A particle on an open chain of five sites with three leads

A particle hops with amplitude −1 along the bonds 1–2, 2–3, 3–4, 4–5, and along semi-infinite chains: one at site 3, one at site 4 and one at site 5. The graph's sites have energies ε, and the chains' sites 0. Is the bottom of the spectrum, E₀, a bound state below the band edge −2?
  (a) ε = (0, −1, 0, 0, 0)
  (b) ε = (1, 2, 0, 0, 0)
  (c) ε = (0, 0, 0, 0, 0)
  (d) ε = (0, 0, 1, 0, 1)

Bounds are rounded outwards (lower ones down, upper ones up). Percentages come from the rounded numbers as printed.

(a) No hopping is positive, so for any positive ψ, H minus the ratios Hψ/ψ is a sum of squares. The least ratio is therefore a lower bound, even if ψ is not normalizable. Let ψ change by a factor x with each step out along a chain, where the ratio is then −x − 1/x. With x = 6/11 and ψ = (11, 26, 25, 20, 11), Hψ on the graph is
  −26, −26 − 11 − 25 = −62, −26 − 20 − 150/11 = −656/11, −25 − 11 − 120/11 = −516/11, −20 − 6 = −26
The least ratio is −656/275 there and −157/66 outside, so E₀ ≥ −656/275 ≥ −2.3855.

For an upper bound, take x = 1/2 and ψ = (2, 5, 5, 4, 2). A chain at site i has the amplitudes ψᵢx, ψᵢx², …, which add ψᵢ²x²/(1 − x²) to the squared norm and −2ψᵢ²x/(1 − x²) to the energy. Over the chains Σψᵢ² = 45, so ⟨H⟩ = [−2(10 + 25 + 20 + 8) − 25 − 45·(4/3)]/[74 + 45·(1/3)] = −211/89 ≤ −2.3707. As that is below −2, the particle binds.

Hence −2.3855 ≤ E₀ ≤ −2.3707, a gap of 4.0% of the trial state's binding energy (2.3707 − 2 = 0.3707). Numerically (uncertified) E₀ ≈ −2.3753, so the lower bound has 69% of the slack.

(b) With x = 2/3 and ψ = (1, 3, 10, 12, 8), Hψ is
  1 − 3 = −2, 6 − 1 − 10 = −5, −3 − 12 − 20/3 = −65/3, −10 − 8 − 8 = −26, −12 − 16/3 = −52/3
The least ratio is −13/6 there and −13/6 outside, so E₀ ≥ −13/6 ≥ −2.1667.

For an upper bound, take x = 2/3 and ψ = (1, 2, 7, 9, 6). Over the chains Σψᵢ² = 166, so ⟨H⟩ = [−2(2 + 14 + 63 + 54) + 1 + 8 − 166·(12/5)]/[171 + 166·(4/5)] = −3277/1519 ≤ −2.1573. As that is below −2, the particle binds.

Hence −2.1667 ≤ E₀ ≤ −2.1573, a gap of 6.0% of the trial state's binding energy (2.1573 − 2 = 0.1573). Numerically E₀ ≈ −2.15966, so the lower bound has 75% of the slack.

(c) With x = 5/8 and ψ = (6, 13, 23, 24, 15), Hψ is
  −13, −6 − 23 = −29, −13 − 24 − 115/8 = −411/8, −23 − 15 − 15 = −53, −24 − 75/8 = −267/8
The least ratio is −411/184 there and −89/40 outside, so E₀ ≥ −411/184 ≥ −2.2337.

For an upper bound, take x = 5/8 and ψ = (2, 4, 7, 7, 4). Over the chains Σψᵢ² = 114, so ⟨H⟩ = [−2(8 + 28 + 49 + 28) − 114·(80/39)]/[134 + 114·(25/39)] = −2989/1346 ≤ −2.2206. As that is below −2, the particle binds.

Hence −2.2337 ≤ E₀ ≤ −2.2206, a gap of 5.9% of the trial state's binding energy (2.2206 − 2 = 0.2206). Numerically E₀ ≈ −2.2225, so the lower bound has 85% of the slack.

(d) With x = 6/7 and ψ = (5, 9, 13, 19, 9), Hψ is
  −9, −5 − 13 = −18, 13 − 9 − 19 − 78/7 = −183/7, −13 − 9 − 114/7 = −268/7, 9 − 19 − 54/7 = −124/7
The least ratio is −268/133 there and −85/42 outside, so E₀ ≥ −85/42 ≥ −2.0239.

For an upper bound, take x = 7/8 and ψ = (2, 4, 6, 9, 4). Over the chains Σψᵢ² = 133, so ⟨H⟩ = [−2(8 + 24 + 54 + 36) + 36 + 16 − 133·(112/15)]/[153 + 133·(49/15)] = −4444/2203 ≤ −2.0172. As that is below −2, the particle binds.

Hence −2.0239 ≤ E₀ ≤ −2.0172, a gap of 39% of the trial state's binding energy (2.0172 − 2 = 0.0172). Numerically E₀ ≈ −2.01742, so the lower bound has 97% of the slack.